Si–H stretches of 2,5-dihydro-1H-silole with 4 quanta

In 2,5-dihydro-1H-silole (SMILES C1=CC[SiH2]C1), take 2 Si–H bonds that share their Si atom, namely those of the SiH₂ group, and no other motion. With Δrᵢ a bond's extension and Morse parameters a = 1.47 Å⁻¹, let xᵢ = aᵢΔrᵢ ∈ ℝ, pᵢ = −i∂/∂xᵢ and yᵢ = 1 − exp(−xᵢ). Masses, angles and B3LYP/def2-SVP force constants, rounded, give in cm⁻¹

H = 37.4(p₁² + p₂²) − 0.8p₁p₂ + 32800(y₁² + y₂²) + 710y₁y₂.

With eigenvalues E₀ ≤ E₁ ≤ … counted by multiplicity, enclose the cluster E₁₀ to E₁₄, in which the bonds share 4 quanta. All claims are about this model, not about experiment.

Bounds, including derived ones and the highest Ritz value, are rounded outwards (lower ones down, upper ones up), and the fraction paid for each cross term is rounded up. Percentages come from the printed numbers.

Uncoupled, the Morse levels are 2215.148(v + ½) − 37.4(v + ½)². In products of those states the cluster's diagonal energies are 10310.9 for |40⟩, |04⟩; 10537.7 for |31⟩, |13⟩; 10613.3 for |22⟩. Moving one quantum gives elements such as ⟨40|H|31⟩ = 0.2 and ⟨31|H|22⟩ = 0.3; for harmonic bonds 1 and 2 with a single quantum it would be −0.4·29.61 + 355/29.61 = 0.1, where 29.61 is √(32800/37.4). The eigenvalues of this block are the usual local-mode estimate, and are not bounds.

To count levels, pay for each cross term out of its two squares (2|ab| ≤ a² + b²). That leaves 0.989 of the pᵢ² terms and 0.989 of the yᵢ² terms, so H is at least a sum of Morse oscillators with levels 2190.781(v + ½) − 36.9886(v + ½)². It gives E₁₀ ≥ 10195.6, which is 115 too low. But it has just 15 states with at most 4 quanta, and the lowest of the others, |05⟩, proves E₁₅ ≥ 12016.5.

That is 1403 above the highest Ritz value in those 15 products, 10613.87, so Temple's inequality, with that Ritz vector's variance, gives E₁₄ ≥ 10610.57. For the other levels it would divide by spacings inside the cluster. Lehmann's method needs only the outer gap: if (H − λ)(H − 12016.5) is negative on a j-dimensional space, then E_(15−j) > λ. The table gives the distance between Lehmann's and Ritz's bounds before rounding (but with their floating-point margins), for three levels and for the widest in the cluster, which is also given relative to the cluster's spread of 302.

quanta in the basis | functions | E₀ | E₁₀ | E₁₄ | widest | widest/spread | time
≤ 4 | 15 | 1.7×10⁻⁵ | 1.5 | 3.3 | 3.3 | 1.1% | 20 ms
≤ 6 | 28 | 2.4×10⁻⁷ | 0.20 | 0.45 | 0.45 | 0.15% | 40 ms
≤ 8 | 45 | 1.2×10⁻⁷ | 0.0037 | 0.0058 | 0.0064 | 0.0021% | 40 ms
≤ 10 | 66 | 1.4×10⁻⁷ | 0.00012 | 0.00011 | 0.00012 | 4.0×10⁻⁵% | 50 ms

The best enclosures are 2196.52272 ≤ E₀ ≤ 2196.52273 and the following. The last column is the Ritz state's weight on products with all quanta in one bond, uncertified.

level | enclosure | block's eigenvalue | which is | weight
E₁₀, E₁₁ | [10310.2042, 10310.2044] | 10310.861 | too high | 1.00
E₁₂ | [10537.0444, 10537.0446] | 10537.677 | too high | 1×10⁻⁶
E₁₃ | [10537.0682, 10537.0684] | 10537.700 | too high | 1×10⁻⁶
E₁₄ | [10612.6771, 10612.6773] | 10613.302 | too high | 3×10⁻⁹

The same calculation encloses the lower clusters. The lowest 2 levels of a cluster span [0.26636, 0.26638] with 1 quantum, [0.008210, 0.008230] with 2, [0.000420, 0.000440] with 3 and [0.00000, 0.00020] with 4. So for these Si–H bonds the span provably shrinks from 1 to 4 quanta.

Gaps and ratios use the printed bounds unless stated. Intermediate decimals and uncertified values are each rounded from full precision.